Stark shift of (trifluoromethyl)amine at 60 kV/cm

Treat (trifluoromethyl)amine (SMILES NC(F)(F)F) as a rigid rotor with principal axes a, b and c, ignoring nuclear spin and any torsion or inversion (whose tunnelling can average away a component of a real dipole). Its calculated dipole (B3LYP/def2-SVPD) is 1.97 D along the a axis, 0.05 D along the b axis and 1.62 D along the c axis. With no angular momentum about the field, a state is a function of the field's direction n = (x, y, z) in the frame (a, b, c). In GHz, with its rounded rotational constants, a coupling of 0.5034 per D·kV/cm and L = −i n×∇ on the unit sphere,

H = 5.574 L_x² + 5.499 L_y² + 5.347 L_z² − 59.5x − 1.5y − 48.9z.

Bound its lowest eigenvalue E, and how well 60 kV/cm orients the dipole. All claims are about this model, not about experiment.

Bounds, including derived ones and any figure marked "at least", are rounded outwards (lower ones down, upper ones up), and the field term's minimum is rounded down. Gaps and percentages come from the printed bounds.

The field term alone gives E ≥ −77.0306. To use the kinetic energy, take Barta's bound E ≥ min Hψ/ψ with ψ = exp(k·n). The linear part of this local energy is (10.846k_x − 59.5)x + (10.921k_y − 1.5)y + (11.073k_z − 48.9)z, and the rest is −5.574(n×k)_x² − 5.499(n×k)_y² − 5.347(n×k)_z². Cancelling the linear part, with k ≈ (5.49, 0.137, 4.42), proves E ≥ −273, worse than before. The better choice k = (1.849, 0.05, 1.51) has

Hψ/ψ ≈ −39.446x − 0.954y − 32.18z − 12.552x² + 0.989xy + 30.706xz − 30.99y² + 0.842yz − 18.814z².

Add 31.38(x² + y² + z² − 1), which is zero, and complete the squares:

18.83(x + 0.02625y + 0.8154z − 1.048)² + 0.3774(y + 0.04702z + 0.1082)² + 0.04587(z − 0.2015)² − 52.046.

Done in exact fractions, this gives E ≥ −52.05.

From above, k = (2.05, 0.05, 1.67) has |⟨n⟩| = coth 2|k| − 1/(2|k|) = 0.8109863, with |k| = 2.644598, and energy (0.8109863/2.644598)(5.423·2.05² + 5.4605·0.05² + 5.5365·1.67² − 59.5·2.05 − 1.5·0.05 − 48.9·1.67). Hence E ≤ −50.742.

For a convergent ladder, keep the spherical harmonics up to J, and within the rest replace the field term by its minimum, about −77.0306. That lowers H and leaves only shell J + 1 coupled; higher shells lie above 5.347(J + 2)(J + 3) − 77.0306. At J = 0 the coupled levels solve E = −59.5²/[3(−66.18 − E)] − 1.5²/[3(−66.11 − E)] − 48.9²/[3(−65.96 − E)], and the bound is the least of all these.

J | lower | Ritz (upper) | gap/|E| | time
0 | −89 | 0 | 175% | 4 ms
1 | −73 | −39 | 67% | 4 ms
2 | −55.0 | −48.8 | 12% | 6 ms
3 | −51.01 | −50.63 | 0.75% | 6 ms
4 | −50.821 | −50.806 | 0.030% | 7 ms
5 | −50.81546 | −50.81512 | 0.00067% | 7 ms
6 | −50.815369 | −50.815364 | 9.8×10⁻⁶% | 10 ms

So the exponentials miss E by 2.4% from below and 0.14% from above, and the ladder passes them at J = 3 and J = 4. Second-order perturbation theory, −(59.5²/10.846 + 1.5²/10.921 + 48.9²/11.073)/3 = −181, is too low by at least 130. Harmonic libration about the field, with quanta 28.95 and 29.11, gives half their sum less 77.0306, or −48, too high by at least 2.8. Taken alone, the dipole along a gives [−36.897, −36.896], the dipole along b gives [−0.068362, −0.068361] and the dipole along c gives [−28.503, −28.502]; their sum is too low by at least 14.

E is concave in the field, and its slope against the relative field is −√(59.5² + 1.5² + 48.9²)⟨cos⟩, for the angle between dipole and field. At 59.4 and 60.6 kV/cm it is at least −50.19103 and −51.44046, against at most −50.81536 midway. So (−50.19103 + 50.81536)/0.01 ≤ √(59.5² + 1.5² + 48.9²)⟨cos⟩ ≤ (−50.81536 + 51.44046)/0.01, and for (trifluoromethyl)amine ⟨cos⟩ lies in [0.81049, 0.81150]. The last Ritz state has ⟨n⟩ = (0.628, 0.016, 0.512), uncertified, for a dipole along (0.772, 0.019, 0.635). The next eigenvalue of this H, 10.846 above E without a field, lies in [−21.64899, −21.64892] by the last row's matrices, which is 29.1663 to 29.1665 above it.

Gaps and ratios use the printed bounds unless stated. Intermediate decimals and uncertified values are each rounded from full precision. The comparisons with E use the table's best bounds, which are tighter than the worked exponentials'.